The one-dimensional soft-Coulomb model of H₃⁺

Two electrons on a continuous line repel by w(r) = 1/√(r² + 1), in atomic units. Fixed nuclei of charges 1, 1 and 1 at x = −1.75, 0.25 and 1.75 attract each with v(x) = −1/√((x + 1.75)² + 1) − 1/√((x − 0.25)² + 1) − 1/√((x − 1.75)² + 1). E is the lowest singlet. Nuclear repulsion is not included.

Bounds, including those on v, orbital energies and Onsager's cost, are rounded outwards (lower ones down, upper ones up). Gaps and the percentage recovered come from the printed numbers.

Cutting the line at ±8 with Neumann conditions can only lower E, and v ≥ −0.388 outside. With one or two electrons out there, their repulsion dropped and the rest bounded as below, the energy is at least −1.762 − 0.388 = −2.150 or −2 × 0.388 = −0.776. So a lower bound for |x| < 8 holds on the whole line, up to −2.150.

At the nuclei, v(−1.75) = −1 − 1/√5 − 1/√13.25 = −1.722, v(0.25) = −1/√5 − 1 − 1/√3.25 = −2.002 and v(1.75) = −1/√13.25 − 1/√3.25 − 1 = −1.829. Inside the cuts, orbitals 1 to 5 have energies of at least −1.762, −1.357, −0.956, −0.642, −0.485. Dropping w gives E ≥ −2 × 1.762 = −3.524.

Onsager: w is positive definite, so the two electrons with countercharges 0.5, 0.8 and 0.5 at −1.75, 0.25 and 1.75 have energy ≥ 0, self-terms included. In place of their repulsion, v becomes −0.5/√((x + 1.75)² + 1) − 0.2/√((x − 0.25)² + 1) − 0.5/√((x − 1.75)² + 1), at a cost of ½(2 + 0.5² + 0.8² + 0.5²)w(0) + 0.4w(1.5) + 0.4w(2) + 0.25w(3.5) ≤ 2.040. The new levels inside the cuts give E ≥ −2 × 0.629 − 2.040 = −3.298, recovering 37% of w's effect (about 0.619).

A preliminary trial state gives E ≤ −2.9. Bazley's inequality w ≥ P[P(w + c)⁻¹P]⁻¹P − c holds for any projection P and shift c > 0. If P keeps the orbital products with energy under the cutoff −2.9 + c, all others stay at or above −2.9, and a finite matrix gives the bound. For the orbitals (1,1) alone, ⟨w⟩ ≈ 0.681 would become 1/1.316 − 0.15 ≈ 0.610 at c = 0.15. The cutoff −2.75 keeps (1,1) and (1,2), where 1/(w + 0.15) ≈ [[1.316, −0.059], [−0.059, 1.341]]. From unrounded entries and orbital energies, H becomes [[−2.912, 0.033], [0.033, −2.521]], which gives −2.915. The best trial state's main configurations in the first eight orbitals have these uncertified weights.
orbitals | energy | in that matrix's lowest state | in the best trial state (hard-wall orbitals)
(1,1) | −2 × 1.762 = −3.524 | 0.9929 | 0.9077
(1,3) | −1.762 − 0.956 = −2.718 | left out | 0.0413
(2,2) | −2 × 1.357 = −2.714 | left out | 0.0411
(1,2) | −1.762 − 1.357 = −3.119 | 0.0071 | 0.0077
(2,4) | −1.357 − 0.642 = −1.999 | left out | 0.0006
(3,3) | −2 × 0.956 = −1.912 | left out | 0.0005
(1,5) | −1.762 − 0.485 = −2.247 | left out | 0.0004
all others | – | under 0.0005 | 0.0007

Rayleigh–Ritz with walls at ±8 gives upper bounds, and gaps are relative to w's effect, 0.619.
c | cutoff | Neumann states | lower | upper | gap | time
0.15 | −2.75 | 2 | −2.915 | −2.844 | 11% | 40 ms
0.7 | −2.2 | 7 | −2.9070 | −2.9029 | 0.66% | 40 ms
1.5 | −1.4 | 18 | −2.9058 | −2.9046 | 0.19% | 40 ms
3 | 0.1 | 54 | −2.90553 | −2.90533 | 0.032% | 50 ms
10 | 7.1 | 205 | −2.9054729 | −2.9054684 | 0.00073% | 90 ms
Neumann cuts at ±3 give −2.999 inside and −2.961 outside, and walls there give −2.810. Neumann cuts at ±5 give −2.907 inside and −2.409 outside, and walls there give −2.904. Altogether −2.9054729 ≤ E ≤ −2.9054684.

Moving the three nuclei gives:
spacings | nuclear repulsion | that plus E
1, 0.5 | w(0.5) + w(1) + w(1.5) = 2.1562 | [−1.41627, −1.41626]
1.5, 1 | w(1) + w(1.5) + w(2.5) = 1.6332 | [−1.59008, −1.59007]
2, 1.5 | w(1.5) + w(2) + w(3.5) = 1.27663492 | [−1.6288380, −1.6288334]
2.5, 2 | w(2) + w(2.5) + w(4.5) = 1.0355 | [−1.60904, −1.60903]
3.5, 3 | w(3) + w(3.5) + w(6.5) = 0.7430 | [−1.52571, −1.52570]
So along this path the total has a local minimum between (1.5, 1) and (2.5, 2).